Delsarte–Yudin bounds for 40 axes on ℝP⁴ with the Yukawa repulsion exp(−3r)/r

N = 40 undirected axes in ℝ⁵ act as classical particles. Two at an angle θ have the distance r = sin θ. The energy E sums exp(−3r)/r over all 780 pairs, and E₀ is its minimum.

Bounds are rounded outwards (lower ones down, upper ones up). Gaps come from the printed bounds, and shares of the gap are rounded so that they add up.

Write exp(−3r)/r as f(t), with t = cos²θ. The zonal polynomials of ℝP⁴ are P₁ = (5t − 1)/4, P₂ = (21t² − 14t + 1)/8, P₃ = (429t³ − 495t² + 135t − 5)/64, P₄ = (2431t⁴ − 4004t³ + 2002t² − 308t + 7)/128, … By the addition theorem, each structure factor S_k = 1 + (1/20) Σ_pairs P_k(t) is a sum of squares. For h = Σ c_k P_k,
E = 800 c₀ − 20 h(1) + Σ_pairs (f − h) + 20 Σ_(k≥1) c_k S_k,
so E₀ ≥ 800 c₀ − 20 h(1) if h ≤ f and c₁, c₂, … ≥ 0.

Where should h touch f? The uniform moments are ⟨t^j⟩ = 1/5, 3/35, 1/21, 1/33, … If S₁ to S_m vanished, a particle's 39 partners would have Σ t^j = 40⟨t^j⟩ − 1 = 7, 17/7, 19/21, 7/33, … up to j = m. Rule m, the Gauss or Radau quadrature for these sums, puts w partners at each root t of a polynomial. As f's derivatives are nonnegative, its Hermite interpolant there is an h ≤ f. Each has c_k ≥ 0, and proves E₀ ≥ 20 Σ w f. The last column is the rule's own 1 + Σ w P_(m+1)(t), which no real configuration can make negative. All entries are calculated from the unrounded t and w.
m | polynomial | t (w) | f(t) | lower bound | S_(m+1)
1 | 39t − 7 | 7/39 (39) | 0.07291 | 56.86 | −3.1
2 | t(49t − 17) | 0 (18.82), 0.347 (20.18) | 0.04979, 0.1096 | 62.952 | −0.42
3 | 105t² − 42t + 1 | 0.025 (21.79), 0.375 (17.21) | 0.05241, 0.1179 | 63.420 | 2.4
At m = 4, the rule has a root outside (0, 1). Rule 3 has S₅ = 0.94, S₆ = −0.067, S₇ = 1.9, S₈ = 0.81, S₉ = 0.97.

For an explicit h of degree 3, round the nodes to 0.03, 0.03, 0.37, 0.37 (doubled where h is tangent). Calculated unrounded and shown to 6 decimals, f's divided differences are
order 0: 0.052896, 0.052896, 0.116466, 0.116466
order 1: 0.107828, 0.18697, 0.312533
order 2: 0.232771, 0.369302
order 3: 0.401563
h = 0.052896 + 0.107828(t − 0.03) + 0.232771(t − 0.03)² + 0.401563(t − 0.03)²(t − 0.37)
= 0.049737 + 0.103137t + 0.060099t² + 0.401563t³
= 0.094638 + 0.260586 P₁ + 0.199406 P₂ + 0.059907 P₃.
Here f − h = (t − 0.03)²(t − 0.37)² f⁽⁴⁾(ξ)/24 ≥ 0, h(1) = 0.61454 and E₀ ≥ 63.41.

Rule 3 violates S₆ ≥ 0. Linear programs go further, with h ≤ f proved in interval arithmetic.
degree | k > 3 held at S_k ≈ 0 | nearest shells t (w) with w ≥ 0.01, uncertified | lower bound | next S_k ≤ −0.002 (k ≤ 16) | seconds
6 | 6 | 0 (3.58), 0.031 (18.28), 0.375 (17.13) | 63.423 | – | 0.06

The best of 1000 numerical descents has, numerically, 4 kinds of site (16 + 8 + 8 + 8), with t from 0 to 0.522. Its verified energy gives 63.423 ≤ E₀ ≤ 63.563. Random positions average 85.50, so the correlation energy (the amount that the upper bound saves) is 21.94. Relative to the correlation energy, the gap is 31% at degree 1, 2.8% at 2, 0.65% at 3 and 0.64% at 6.

Of the remaining gap of 0.140, Σ (f − h) supplies 35.6% (all shares are uncertified, and from unrounded values). Here the trial's pairs are assigned to the relaxed optimum's nearest shell in t:
r | partners, relaxed | partners, trial | share of gap
0.791 | 17.1 | 18 | 34.9%
0.984 | 18.3 | 9.8 | 0.7%
1.000 | 3.58 | 11.2 | under 0.1%
The S_k supply 64.4%. Forbidding P_k at degree 6 adds the last column to the relative gap. A 0 means zero within the solvers' tolerance.
k | c_k | relaxed S_k | trial S_k | share of gap | loss
1 | 0.264 | 0 | 0.00059 | 2.2% | 102%
2 | 0.206 | 0 | 0.00045 | 1.3% | 29%
3 | 0.0648 | 0 | 0.044 | 41.3% | 1.6%
4 | 0 | 2.4 | 2.4 | 0% | 0
5 | 0 | 0.91 | 0.63 | 0% | 0
6 | 0.00252 | 0 | 0.54 | 19.6% | 0.015%

No slack term can exceed the gap, so a ground state has every r ≥ 0.47 (by interval bounds on the last f − h; the trial's least is 0.691) and S₁ ≤ 0.140/(20c₁) ≤ 0.027.